Error bounds on the inverse-distance sum at Ge in GeH₃

GeH₃ has three equal bonds from Ge, spaced evenly about the z axis at the polar angle ∠HGez, one of them in the yz plane. It has Ge–H = 1.55 Å and ∠HGez = 72°. Ĥ is the Coulomb Hamiltonian of 7 electrons (28 more are frozen) in 7 orbitals: 7a₁² 5e⁴ 8a₁¹ of Hartree–Fock (ROHF) in cc-pVDZ, and the 3 virtual combinations closest to the STO-3G space. Its rounded integrals define a finite-basis problem, not the continuum one. Energies are in mEh, with totals counted from E(ROHF) = −2077.033 Eh. The spin-averaged Fock levels are 7a₁ −706 (60% on Ge), 5e −472 (60% on H), 8a₁ −139 (93% on Ge), 9a₁ 378 (53% on H) and 6e 431 (61% on Ge). Percentages are uncertified weights of orbitals on sets of like atoms and, below, of vectors in excitations i → a of the ROHF determinant (only the largest are listed).

ψ is the lowest of 404 ²A′ states (in Cs), and A is the inverse-distance sum at Ge, Σ1/r over the active electrons, with r measured from the Ge nucleus (in a₀⁻¹). Operators are projected on these states. Atomic orbitals are the valence STO-3G functions, projected on the active orbitals and Löwdin-orthogonalized. Enclose ⟨A⟩ in ψ from the means E, a and standard deviations σ, Δ of Ĥ, A in trial states φ: configuration interaction with at most a given number of unpaired electrons, the seniority. A sharp floor under the second level may be used. Bounds are rounded outwards. Widths are taken from the printed bounds; other table entries, intermediate steps and diagnostics use unrounded values.

As an exception, ratios quoted in the text come from the printed numbers. Bounds on sin θ are rounded up, and the worst-case cos θ down.

The one-electron matrix of A has the rounded eigenvalues 0.32, 0.332 (×2), 0.488, 0.589 (×2), 0.628. Filling the unrounded ones from either end with 4 up spins and 3 down spins gives A₋ = 2.45 ≤ A ≤ A₊ = 4.11. Shell by shell, ROHF gives 2×0.5040 (7a₁) + 4×0.4077 (5e) + 0.4641 (8a₁) ≈ 3.103. The determinant's Δ² = 4×0.117² (5e → 6e) + 2×0.138² (7a₁ → 9a₁) + 0.0551² (7a₁ → 8a₁) + 0.0328² (8a₁ → 9a₁) ≈ 0.31², and its σ² = 218² is 27% 5e² → 6e², 19% 7a₁ 5e → 9a₁ 6e and 13% 5e² → 9a₁ 6e. The second ²A′ level (90% 5e → 8a₁), rounded down, is β = 178. A verified Cholesky factorization of Ĥ − β plus a rank-one term proves that only ψ lies below it (this step needs the whole matrix, and is not timed below).

Write ψ = φ cos θ + χ sin θ, with χ ⊥ φ. Any admixture of levels above β adds to the spread of φ's energy, so (Temple, Eckart) tan θ ≤ σ/(β − E), which for seniority 1 is 175.5/(178 + 17.5): at worst, sin θ = 0.668 and cos θ = 0.7441. If B ⪰ 0 has mean b in φ, Cauchy–Schwarz gives ⟨B⟩ ≥ ⟨ψ|B|φ⟩²/b ≥ (b cos θ − Δ sin θ)²/b for a positive bracket (Weinhold). Here a = 3.105 and Δ = 0.2985. For B = A − 2.45 the bracket is 0.655×0.7441 − 0.2985×0.668 = 0.288, so ⟨A⟩ ≥ 2.45 + 0.288²/0.655 ≈ 2.57. For B = 4.11 − A the bracket is 1.005×0.7441 − 0.2985×0.668 = 0.548, so ⟨A⟩ ≤ 4.11 − 0.548²/1.005 ≈ 3.82.

The same steps for each trial state, with the milliseconds taken to find it, give:
φ | dimension | ms | E | σ | a | Δ | sin θ ≤ | lower | upper
ROHF | 1 | <0.1 | 0.0 | 218 | 3.103 | 0.312 | 0.775 | 2.49 | 3.96
seniority 1 | 100 | 0.4 | −17.5 | 175 | 3.105 | 0.299 | 0.668 | 2.57 | 3.82
seniority 3 | 280 | 2 | −26.0 | 145 | 3.110 | 0.294 | 0.579 | 2.65 | 3.70
seniority 5 | 390 | 5 | −41.2 | 14.2 | 3.111 | 0.277 | 0.0645 | 3.073 | 3.151

Every interval contains the ROHF value, 3.1031, so the direction of the correlation shift is not decided. The width at seniority 5 is 8.9 times 0.00874, the distance from ROHF's 3.10312 to the uncertified true 3.11186.

Diagonalization (uncertified) gives E₀ = −41.34 and ⟨A⟩ = 3.1119, and locates the slack. For some of the trial states, the table compares the bound on sin θ that an exact E₀ would allow with the true value, and then shows what the error χ is made of and how much it changes ⟨A⟩:
φ | E − E₀ | Eckart's √((E − E₀)/(β − E₀)) | true sin θ | χ | cosine of χ and (A − a)φ | linear term, sin 2θ ⟨χ, Aφ⟩ | ⟨A⟩ − a
seniority 1 | 24 | 0.33 | 0.14 | 94% doubles | 0.051 | 0.0042 | 0.0064
seniority 3 | 15 | 0.27 | 0.11 | 96% doubles | 0.0040 | 0.00026 | 0.0017
seniority 5 | 0.099 | 0.022 | 0.0072 | 96% triples | 0.095 | 0.00038 | 0.00038

At seniority 3, the bound on sin θ is 5.3 times the truth: it allows for an error only 219 above E₀, while the root-mean-square excitation is 1330. For seniority 3, (A − a)φ is 98% singles and χ mainly doubles, and taking the two as parallel overstates the linear term 250-fold.

With seniority 5's sin θ ≤ 0.0645, other observables are bounded too:
observable | range | ROHF | a | Δ | lower | upper
double occupancy of H, n↑n↓ in its atomic 1s orbital, averaged over the 3 such atoms | [0, 1] | 0.301 | 0.246 | 0.244 | 0.214 | 0.281
spin population of H, n↑ − n↓ on that atom for the largest S_z, averaged over the 3 such atoms | [−1, 1] | 0.025 | 0.013 | 0.261 | −0.025 | 0.051

Varying Ge–H, with new orbitals, seniority 5 gives:
Ge–H | β − E | σ | sin θ ≤ | range | a | Δ | lower | upper
1.30 Å | 254 | 13.6 | 0.0537 | [2.84, 4.18] | 3.405 | 0.237 | 3.378 | 3.433
1.55 Å | 219 | 14.2 | 0.0645 | [2.45, 4.11] | 3.111 | 0.277 | 3.073 | 3.151
1.80 Å | 165 | 15.2 | 0.0920 | [2.21, 4.01] | 2.91 | 0.279 | 2.85 | 2.98
2.10 Å | 95 | 18.5 | 0.191 | [2, 3.93] | 2.75 | 0.267 | 2.62 | 2.89
2.50 Å | 40 | 19.7 | 0.438 | [1.81, 3.88] | 2.63 | 0.247 | 2.29 | 3.06

So ⟨A⟩ falls at each step up to 1.80 Å.